Quantum free energy of scalar vibrations on the floret pentagonal lattice with two types of bond at T = 1/10

The infinite floret pentagonal lattice has sites A to I in each cell (r₁,r₂). With a bare letter meaning cell 0, the bonds of type 1 are the translates of A–B, A–D, A–I(0,−1), B–E, C–D, C–F(−1,0), E–F, F–G and G–I; those of type 2 are the translates of B–H(1,−1), C–H(0,−1), D–H, E–H, G–H(1,0) and H–I. Each site has one displacement u, with mass 1. Bonds have energy ½κ(u − u′)², with κ = 2 on type 1 and 1 on type 2. With ħ and Boltzmann's constant 1, bound W, the excess of the quantum over the classical free energy per mode.

Bounds are rounded outwards (lower ones down, upper ones up), and the gaps between them come from the printed numbers.

W is the mean of g = T ln(sinh y/y), y = 5√x, over the eigenvalues x = ω² of D, the matrix of force constants. As a sum of T ln(1 + x/ν²) over Matsubara frequencies ν, g(x) has derivatives of alternating sign. The absolute entries of D map the site weights (4, 3, 3, 3, 3, 4, 3, 4, 3) to (42, 33, 33, 33, 33, 42, 33, 42, 33), at most 11 times as much, so x ≤ 11.

Summing the squares in a row of Dᵏ gives the diagonal of D²ᵏ.
At A and F, D²: 6² + 3×2² = 48; D⁴: 48² + 3×22² + 3×4² + 3×2² = 3816; D⁶: 420² + 3×216² + 3×62² + 3×30² + 3×8² + 12×2² = 330840.
At B, C, D, E, G and I, D²: 5² + 2×2² + 1² = 34; D⁴: 34² + 22² + 20² + 11² + 3×4² + 2² + 5×1² = 2218.
At H, D²: 6² + 6×1² = 42; D⁴: 42² + 6×11² + 12×2² = 2538; D⁶: 318² + 6×105² + 6×30² + 6×28² + 6×4² + 6×2² = 177498; D⁸: 2538² + 6×959² + 6×342² + 6×292² + 6×78² + 6×36² + 6×10² + 18×2² = 13217850.

For k = 0, 1, …, the moments mₖ = ⟨xᵏ⟩ begin 1, 16/3, 38, 916/3, 7826/3, 69236/3, 625714/3, 1911164. The means of (11 − x)xᵏ begin 17/3, 62/3, 338/3, 750, 16850/3, 45294.

A Gauss, Radau or Lobatto rule replaces the spectrum by a few weighted nodes with the same moments up to order K, fixing none, one or both ends of x's range as nodes. The others are the roots of a polynomial that is orthogonal under the weight which vanishes at those ends. The rule integrates a Hermite interpolant of g, whose remainder has one sign, so rules with a node at 0 give lower bounds and the others upper bounds.
K = 1: Lobatto gives (17/33) g(0) + (16/33) g(11), so W ≥ 0.634.
   Gauss gives g(16/3), so W ≤ 0.841.
K = 2: Radau gives (43/171) g(0) + (128/171) g(57/8), so W ≥ 0.753.
   Radau gives (289/375) g(62/17) + (86/375) g(11) ≈ 0.509 + 0.300, so W ≤ 0.809.
K = 3: Lobatto gives (317/1859) g(0) + 0.6832 g(169/31) + (415/2838) g(11) ≈ 0 + 0.582 + 0.191, so W ≥ 0.773.
   Gauss, from the roots of 43x² − 462x + 830, gives 0.5063 g(2.281) + 0.4937 g(8.464) ≈ 0.245 + 0.552, so W ≤ 0.797.
K = 4: Radau, from the roots of 415x² − 5198x + 13277, gives 0.09975 g(0) + 0.5068 g(3.574) + 0.39347 g(8.9511) ≈ 0 + 0.33008 + 0.45488, so W ≥ 0.7849.
   Radau, from the roots of 951x² − 8647x + 12628, gives 0.41109 g(1.8278) + 0.50762 g(7.2647) + 0.08129 g(11) ≈ 0.17084 + 0.51688 + 0.10634, so W ≤ 0.7941.
K = 5: Lobatto, from the roots of 451x² − 5075x + 11300, gives 0.08015 g(0) + 0.4545 g(3.057) + 0.4190 g(8.196) + 0.04635 g(11) ≈ 0 + 0.2673 + 0.4592 + 0.0606, so W ≥ 0.7871.
   Gauss, from the roots of 3973x³ − 60908x² + 246851x − 215124, gives 0.2635 g(1.198) + 0.411105 g(4.89161) + 0.325364 g(9.24103) ≈ 0.08115 + 0.32733 + 0.38345, so W ≤ 0.7920.
K = 6: Radau, from the roots of 7683x³ − 131728x² + 652013x − 862112, gives 0.0516143 g(0) + 0.317314 g(2.1133) + 0.337359 g(5.6738) + 0.293713 g(9.3583) ≈ 0 + 0.1457 + 0.2948 + 0.3488, so W ≥ 0.7893.
   Radau, from the roots of 7472x³ − 106561x² + 391617x − 298508, gives 0.2257 g(1.030) + 0.40211 g(4.3829) + 0.351215 g(8.84837) + 0.020977 g(11) ≈ 0.06223 + 0.29862 + 0.40321 + 0.02744, so W ≤ 0.7915.

Gaps are relative to the last row's midpoint, W ≈ 0.791, and some odd K are skipped.
K | W ≥ | W ≤ | gap/W
6 | 0.7893 | 0.7915 | 0.28%
7 | 0.7898 | 0.7911 | 0.16%
8 | 0.79023 | 0.79093 | 0.088%
10 | 0.79051 | 0.79076 | 0.032%
12 | 0.790597 | 0.790684 | 0.011%
14 | 0.790626 | 0.790659 | 0.0042%
16 | 0.790638 | 0.790651 | 0.0016%
18 | 0.7906416 | 0.7906467 | 0.00064%
20 | 0.7906432 | 0.7906454 | 0.00028%
These rules and 20 exact moments took 0.2 s. The Wigner–Kirkwood series begins 20/9 − 475/36 + 286250/1701 − 1746875/648 ≈ −2538, with growing terms. At K = 8, knowing only x ≤ 22 gives W ≤ 0.79102, and having no ceiling W ≤ 0.79108, which multiply the gap by 1.1 and 1.2.

Doubling the mass of every A changes the moments to 1, 5, 101/3, 769/3, 6245/3, …, and K = 20 then gives 0.7575730 ≤ W′ ≤ 0.7575749. The reduced isotopic partition-function ratio r per A has ln r = 9(W − W′)/T, so 2.97614 ≤ ln r ≤ 2.97652, where Bigeleisen and Mayer's first-order formula gives 12.5.